Orientation of ¹³³Cs⁶³Cu in 0.4 kV/cm and 15 GW/cm²

Treat ¹³³Cs⁶³Cu as a rigid linear rotor with B = 1.12 GHz. A static field of 0.4 kV/cm acts on its dipole of 8.51 D, and a nonresonant laser of 15 GW/cm², polarized along that field, acts on its polarizability anisotropy of 21 Å³ (B3LYP/def2-TZVPPD). The coupling is 0.5034 GHz per D·kV/cm and 0.3163 GHz per Å³·GW/cm². In units of B, rounded, with constants dropped and nuclear spin ignored,

H = J² − 1.53 cos θ − 89 cos²θ,

where θ is the angle between axis and field. The angular momentum J has projection M = 0 on the field. Bound the lowest energy E in this sector, and its ⟨cos θ⟩. All claims are about this model, not about experiment.

Bounds, including derived ones and the tabulated min U and max U, are rounded outwards (lower ones down, upper ones up). Slacks come from the printed numbers.

Put c = cos θ and write the state's θ dependence as f(c). Then H takes f to −(1 − c²)f″ + 2cf′ + (−1.53c − 89c²)f. Dropping the derivatives gives E ≥ −90.53, from c = 1. The field-free state f = 1 has ⟨c⟩ = 0 and ⟨c²⟩ = 1/3, so E ≤ −29.66.

For f = exp(∫W dc) the local energy is

U = −1.53c − 89c² + 2cW − (1 − c²)(W′ + W²),

and Barta's inequalities put E between its least and greatest values on [−1, 1]. The least is concave in W, so finding a good polynomial W is a convex problem.

W = 0.9 + 8c gives U = −8.81 − 14.13c − 128.19c² + 14.4c³ + 64c⁴, with minima −73.270 at c = −1 and −73.451 at c = 0.95.

W = 4.818 + 8.203c − 4.082c² gives U ≈ −31.41612 − 62.77411c − 69.13293c² + 129.6854c³ + 11.29233c⁴ − 66.96929c⁵ + 16.66272c⁶, with minima −72.6517 at c = −0.98, −72.6511 at c = 0.89 and −72.6520 at c = 1.

W = 6.6645 + 6.6041c − 6.6056c² + 2.2986c³ gives U ≈ −51.01966 − 63.015849c + 12.763966c² + 118.213695c³ − 106.933225c⁴ − 26.242782c⁵ + 68.710758c⁶ − 30.367264c⁷ + 5.283562c⁸, with minima −72.60888 at c = −0.94, −72.60866 at c = 0.83 and −72.60889 at c = 0.97.

In the table, Ritz's upper bound uses a polynomial f of one degree more than W. Degree 25 gives E ≤ −72.60601221, which is 42.9 below the field-free state's energy. Slack is the distance from min U up to that bound, relative to 42.9. The moments are those of the dual optimum, an uncertified distribution on the lowest points of U.

degree of W | min U | slack | max U | Ritz | ⟨c⟩ | ⟨c²⟩ | time
0 | −90 | 41% | 0 | −51 | 0.000 | 1.000 | 30 ms
1 | −73.46 | 2.0% | −8 | −62 | 0.892 | 0.895 | 40 ms
2 | −72.652 | 0.11% | −21 | −67.7 | 0.940 | 0.894 | 70 ms
3 | −72.6089 | 0.0067% | −33 | −70.3 | 0.936 | 0.894 | 100 ms
5 | −72.60651 | 0.0012% | −36 | −72.32 | 0.944 | 0.894 | 200 ms
7 | −72.606024 | 2.7×10⁻⁵% | −45 | −72.589 | 0.944 | 0.894 | 300 ms
10 | −72.60601234 | 3.0×10⁻⁷% | −53 | −72.605950 | 0.944 | 0.894 | 400 ms

The state of degree 25 has ⟨c⟩ = 0.944 and ⟨c²⟩ = 0.894. Altogether −72.60601234 ≤ E ≤ −72.60601221, or about −81.32 GHz for ¹³³Cs⁶³Cu. Barta's lower bound is closer than Ritz's upper one in every row. The constant W = 1.53/2 would make U flat, and the bound exact, if the cos²θ coupling were W² ≈ 0.585 in place of 89.

E is concave in the coupling x = 1.53 of cos θ, with slope −⟨cos θ⟩. Lower bounds on either side (each from its own W), with the Ritz bound at x (rounded up), therefore enclose the slope. W of degree 0 gives E ≥ −100 at x = −28.47 and E ≥ −102 at 31.53, so (−100 + 72)/30 ≤ ⟨cos θ⟩ ≤ (−72 + 102)/30, or −1.0 ≤ ⟨cos θ⟩ ≤ 1.0 (which says nothing). W of degree 1 gives E ≥ −73.4 at x = −1.47 and E ≥ −76.2 at 4.53, so (−73.4 + 72.6)/3 ≤ ⟨cos θ⟩ ≤ (−72.6 + 76.2)/3, or −0.3 ≤ ⟨cos θ⟩ ≤ 1.2 (one side is trivial). W of degree 10 gives E ≥ −72.57769175 at x = 1.5 and E ≥ −72.63433307 at 1.56, so (−72.57769175 + 72.60601221)/0.03 ≤ ⟨cos θ⟩ ≤ (−72.60601221 + 72.63433307)/0.03, or 0.944015 ≤ ⟨cos θ⟩ ≤ 0.944029. The mean dipole of ¹³³Cs⁶³Cu along the field is between 8.03356 and 8.03369 D.

Gaps and ratios use the printed bounds unless stated. Intermediate decimals and uncertified values are each rounded from full precision. The final lower bound is the table's at degree 10.